Three lower bounds compared for a quadratic-plus-quartic potential on the line

(a) A particle on the line has H = −d²/dx² + V with V = 2x⁴ + 2x² (ħ²/2m = 1). E₀ is its lowest energy among odd states. Bound E₀ by a solvable potential, by a factorization and by Temple's inequality.
(b) As in (a), with V = 2x⁴ + 9x².

Bounds are rounded outwards (lower ones down, upper ones up), and energy variances are rounded up. Gaps, percentages and ratios of misses come from the rounded numbers as printed.

(a) Writing ψ = xf(|x|) makes f a radial function in 3 dimensions, with ∇²f = f″ + 2f′/x and weight x². Below, x stands for |x|.

The harmonic potential V₀ = 49x²/9 has levels eₙ = (7/3)(4n + 3). Since
  V − V₀ + 3/2 = 2x⁴ − 31x²/9 + 3/2 = 2(x² − 31/36)² + 11/648 ≥ 0
min–max gives E₀ ≥ 7 − 3/2 = 11/2.

For real W(x), integrating ‖f′ + Wf‖² by parts gives H = A†A + U, with A = d/dx + W and U = V + div W − W², where div W = W′ + 2W/x (it is enough to treat f that vanish near x = 0). As A†A ≥ 0, E₀ ≥ inf U, and a number lies under U if the difference can be written with no negative term. With W = kx² + bx + a, U = (2 − k²)x⁴ − 2bkx³ + (−2ak − b² + 2)x² + (4k − 2ab)x + 3b − a² + 2a/x, and inf U is largest near a = 0.136, b = 1.49 and k = 0.804. For W = 4x²/5 + 22x/15 + 3/20,
  div W = 16x/5 + 22/5 + 3/(10x) and W² = 16x⁴/25 + 176x³/75 + 538x²/225 + 11x/25 + 9/400
  U = 34x⁴/25 − 176x³/75 − 88x²/225 + 69x/25 + 1751/400 + 3/(10x)
  x(U − 4349/720) = 34x⁵/25 − 176x⁴/75 − 88x³/225 + 69x²/25 − 2993x/1800 + 3/10 = (x − 1)²[(x − 5/12)²(34x/25 + 1733/1200) + (1/16)(x − 89/300)² + 7/270000] + (35/288)(x − 3/5)² ≥ 0
so E₀ ≥ 4349/720 > 6.040.

Let E₁ be the next level in this sector. The harmonic potential V₀ = 9x² has levels eₙ = 3(4n + 3). Since
  V − V₀ + 49/8 = 2x⁴ − 7x² + 49/8 = 2(x² − 7/4)² ≥ 0
min–max gives E₁ ≥ 21 − 49/8 = 119/8. If E₁ ≥ ρ, then (H − E₀)(H − ρ) ≥ 0, so a state of mean energy η < ρ and variance σ² gives Temple's bounds η − σ²/(ρ − η) ≤ E₀ ≤ η.

For f = φ = e^(−5x²/4), (H − 15/2)f = (2x⁴ − 17x²/4)φ. Averaging over the normalized φ², ⟨xⁿ⁺²⟩/⟨xⁿ⟩ = (n + 3)/5, so ⟨x²⟩ = 3/5, ⟨x⁴⟩ = 3/5, ⟨x⁶⟩ = 21/25 and ⟨x⁸⟩ = 189/125. Then
  (f, (H − 15/2)f) = ⟨2x⁴ − 17x²/4⟩ = 6/5 − 51/20 = −27/20
  ‖(H − 15/2)f‖² = ⟨4x⁸ − 17x⁶ + 289x⁴/16⟩ = 756/125 − 357/25 + 867/80 = 5211/2000
so η = 15/2 − 27/20 = 123/20 and σ² = 5211/2000 − (27/20)² = 783/1000. Thus E₀ ≥ 123/20 − (783/1000)/(119/8 − 123/20) > 6.060.

So 6.060 ≤ E₀ ≤ 6.150, a gap of 1.5% of the height above the bottom of the well. Numerically (uncertified) E₀ ≈ 6.1159. On the same scale the lower bounds 5.500, 6.040 and 6.060 miss it by 10%, 1.2% and 0.91%, and the upper by 0.56%. Here Temple's inequality comes 0.0759/0.0559 ≈ 1.4 times closer than the factorization.

(b) The harmonic potential V₀ = 100x²/9 has levels eₙ = (10/3)(4n + 3). Since
  V − V₀ + 361/648 = 2x⁴ − 19x²/9 + 361/648 = 2(x² − 19/36)² ≥ 0
min–max gives E₀ ≥ 10 − 361/648 = 6119/648.

With W = kx² + bx + a, U = (2 − k²)x⁴ − 2bkx³ + (−2ak − b² + 9)x² + (4k − 2ab)x + 3b − a² + 2a/x, and inf U is largest near a = 0.0600, b = 2.95 and k = 0.488. For W = x²/2 + 44x/15 + 19/300,
  div W = 2x + 44/5 + 19/(150x) and W² = x⁴/4 + 44x³/15 + 7801x²/900 + 418x/1125 + 361/90000
  U = 7x⁴/4 − 44x³/15 + 299x²/900 + 1832x/1125 + 791639/90000 + 19/(150x)
  x(U − 1933/200) = 7x⁵/4 − 44x⁴/15 + 299x³/900 + 1832x²/1125 − 78211x/90000 + 19/150 = (x − 1/3)²[(x − 4/5)²(7x/4 + 1/30) + (x − 79/75)² + 19/33750] + 661x/810000 + 29/30375 ≥ 0
so E₀ ≥ 1933/200 = 9.665.

The harmonic potential V₀ = 49x²/4 has levels eₙ = (7/2)(4n + 3). Since
  V − V₀ + 4/3 = 2x⁴ − 13x²/4 + 4/3 = 2(x² − 13/16)² + 5/384 ≥ 0
min–max gives E₁ ≥ 49/2 − 4/3 = 139/6.

For f = φ = e^(−7x²/4), (H − 21/2)f = (2x⁴ − 13x²/4)φ. Averaging over the normalized φ², ⟨xⁿ⁺²⟩/⟨xⁿ⟩ = (n + 3)/7, so ⟨x²⟩ = 3/7, ⟨x⁴⟩ = 15/49, ⟨x⁶⟩ = 15/49 and ⟨x⁸⟩ = 135/343. Then
  (f, (H − 21/2)f) = ⟨2x⁴ − 13x²/4⟩ = 30/49 − 39/28 = −153/196
  ‖(H − 21/2)f‖² = ⟨4x⁸ − 13x⁶ + 169x⁴/16⟩ = 540/343 − 195/49 + 2535/784 = 4545/5488
so η = 21/2 − 153/196 = 1905/196 and σ² = 4545/5488 − (153/196)² < 0.219. Thus E₀ ≥ 1905/196 − 0.219/(139/6 − 1905/196) > 9.7031.

So 9.7031 ≤ E₀ ≤ 9.7194, a gap of 0.17% of the height above the bottom of the well. Numerically (uncertified) E₀ ≈ 9.71127. On the same scale the lower bounds 9.4429, 9.6650 and 9.7031 miss it by 2.8%, 0.48% and 0.084%, and the upper by 0.084%. Here Temple's inequality comes 0.04627/0.00817 ≈ 5.7 times closer than the factorization.